14 free fermions in a dodecomino

A · B C ·
D E F G H
I J K L ·

A to L are unit squares. Spinless fermions fill the lowest 14 levels λₙ of the continuum −∇² in their union, which has hard walls. Bound each level and the total energy. How sharp is Yang's inequality?

Bounds are rounded outwards (lower ones down, upper ones up). Gaps and percentages come from the printed bounds.

With area 12, the Li–Yau bound on the sum is 2π×14²/12 ≥ 102.6. Cutting the region into rectangles, and freeing each side that isn't entirely wall, lowers every level. A rectangle's levels are π² times the sum of (half-waves/length)² along x and y:

piece | size | hard on | levels/π²
A | 1×1 | left, right, top | 1 + (1/2)² = 5/4; too high: 1 + (3/2)² = 13/4
BC | 2×1 | left, right, top | (1/2)² + (1/2)² = 1/2; 1 + (1/2)² = 5/4; too high: (1/2)² + (3/2)² = 5/2
DEFGIJKL | 4×2 | left, bottom | (1/8)² + (1/4)² = 5/64; (3/8)² + (1/4)² = 13/64; (5/8)² + (1/4)² = 29/64; (1/8)² + (3/4)² = 37/64; (3/8)² + (3/4)² = 45/64; (7/8)² + (1/4)² = 53/64; (5/8)² + (3/4)² = 61/64; (7/8)² + (3/4)² = 85/64; (9/8)² + (1/4)² = 85/64; (1/8)² + (5/4)² = 101/64; too high: (3/8)² + (5/4)² = 109/64
H | 1×1 | right, bottom, top | (1/2)² + 1 = 5/4; too high: (3/2)² + 1 = 13/4

Hard partitions raise every level:

piece | size | levels/π²
A, H | 1×1 | 1 + 1 = 2; too high: 1 + 2² = 5
BC | 2×1 | (1/2)² + 1 = 5/4; 1 + 1 = 2; too high: (3/2)² + 1 = 13/4
DEFGIJKL | 4×2 | (1/4)² + (1/2)² = 5/16; (1/2)² + (1/2)² = 1/2; (3/4)² + (1/2)² = 13/16; (1/4)² + 1 = 17/16; (1/2)² + 1 = 5/4; 1 + (1/2)² = 5/4; (3/4)² + 1 = 25/16; (5/4)² + (1/2)² = 29/16; 1 + 1 = 2; (1/4)² + (3/2)² = 37/16; too high: (1/2)² + (3/2)² = 5/2

Crouzeix–Raviart levels μₙ on triangles of diameter at most h give 1/λₙ ≤ 1/μₙ + (0.1893h)² (Liu). This proves λ₁₉ ≥ 26.2, which lets the Lehmann–Goerisch method turn 18 piecewise polynomial Ritz functions into lower bounds. Level by level, there are four lower bounds and two upper ones:

n | ≥ cut | ≥ enclosing 5×3 box | ≥ Liu | ≥ Lehmann | ≤ Ritz | ≤ partitioned
1 | 0.77 | 1.49 | 2.40 | 2.42922 | 2.42924 | 3.09
2 | 2.00 | 2.67 | 3.99 | 4.02144 | 4.02145 | 4.94
3 | 4.47 | 4.64 | 6.17 | 6.22017 | 6.22019 | 8.02
4 | 4.93 | 4.78 | 7.21 | 7.31069 | 7.31073 | 10.49
5 | 5.70 | 5.96 | 9.44 | 9.57338 | 9.57343 | 12.34
6 | 6.93 | 7.41 | 10.39 | 10.52209 | 10.52214 | 12.34
7 | 8.17 | 7.93 | 11.31 | 11.46395 | 11.46400 | 12.34
8 | 9.40 | 10.26 | 12.57 | 12.72546 | 12.72552 | 15.43
9 | 12.33 | 10.70 | 14.19 | 14.41421 | 14.41429 | 17.89
10 | 12.33 | 10.96 | 14.33 | 14.55822 | 14.55831 | 19.74
11 | 12.33 | 11.44 | 16.16 | 16.41708 | 16.41719 | 19.74
12 | 13.10 | 13.42 | 17.82 | 18.11357 | 18.11390 | 19.74
13 | 13.10 | 14.25 | 19.15 | 19.48111 | 19.48230 | 19.74
14 | 15.57 | 15.30 | 19.35 | 19.73919 | 19.73922 | 22.83

Below, bracketing sums the cut and partitioned columns, and the finer Liu row and the last row sum theirs. The other rows are separate runs. Rows with a polynomial degree use Lehmann–Goerisch and Ritz, on meshes that are plain or graded towards the re-entrant corners. Liu's totals are compared with the last upper bound.

method | size | total ≥ | total ≤ | gap/upper | time
bracketing | 4 and 4 pieces | 121 | 199 | 39% | –
Liu, h = 0.50 | 270 edges | 136.9 | – | 18% | 40 ms
Liu, h = 0.13 | 4536 edges | 164.4 | – | 1.6% | 0.5 s
degree 2 | 79 functions | no bound, as Ritz value 18 is 29.65 | 180.3 | – | 6 ms
degree 3 | 190 functions | 163.3 | 167.9 | 2.7% | 20 ms
degree 3, graded | 598 functions | 166.2 | 167.4 | 0.72% | 50 ms
degree 5, graded | 2876 functions | 166.9897 | 166.9920 | 0.0014% | 0.2 s

In the plane, Yang's second inequality limits each level to three times the mean of those before it. For n = 2 to 14, the Ritz values make that at most 7.29, 9.68, 12.7, 15.0, 17.8, 20.1, 22.1, 24.2, 26.3, 28.0, 30.0, 32.0, 34.0. It comes closest at n = 3, where Lehmann's bound is 64% of the limit.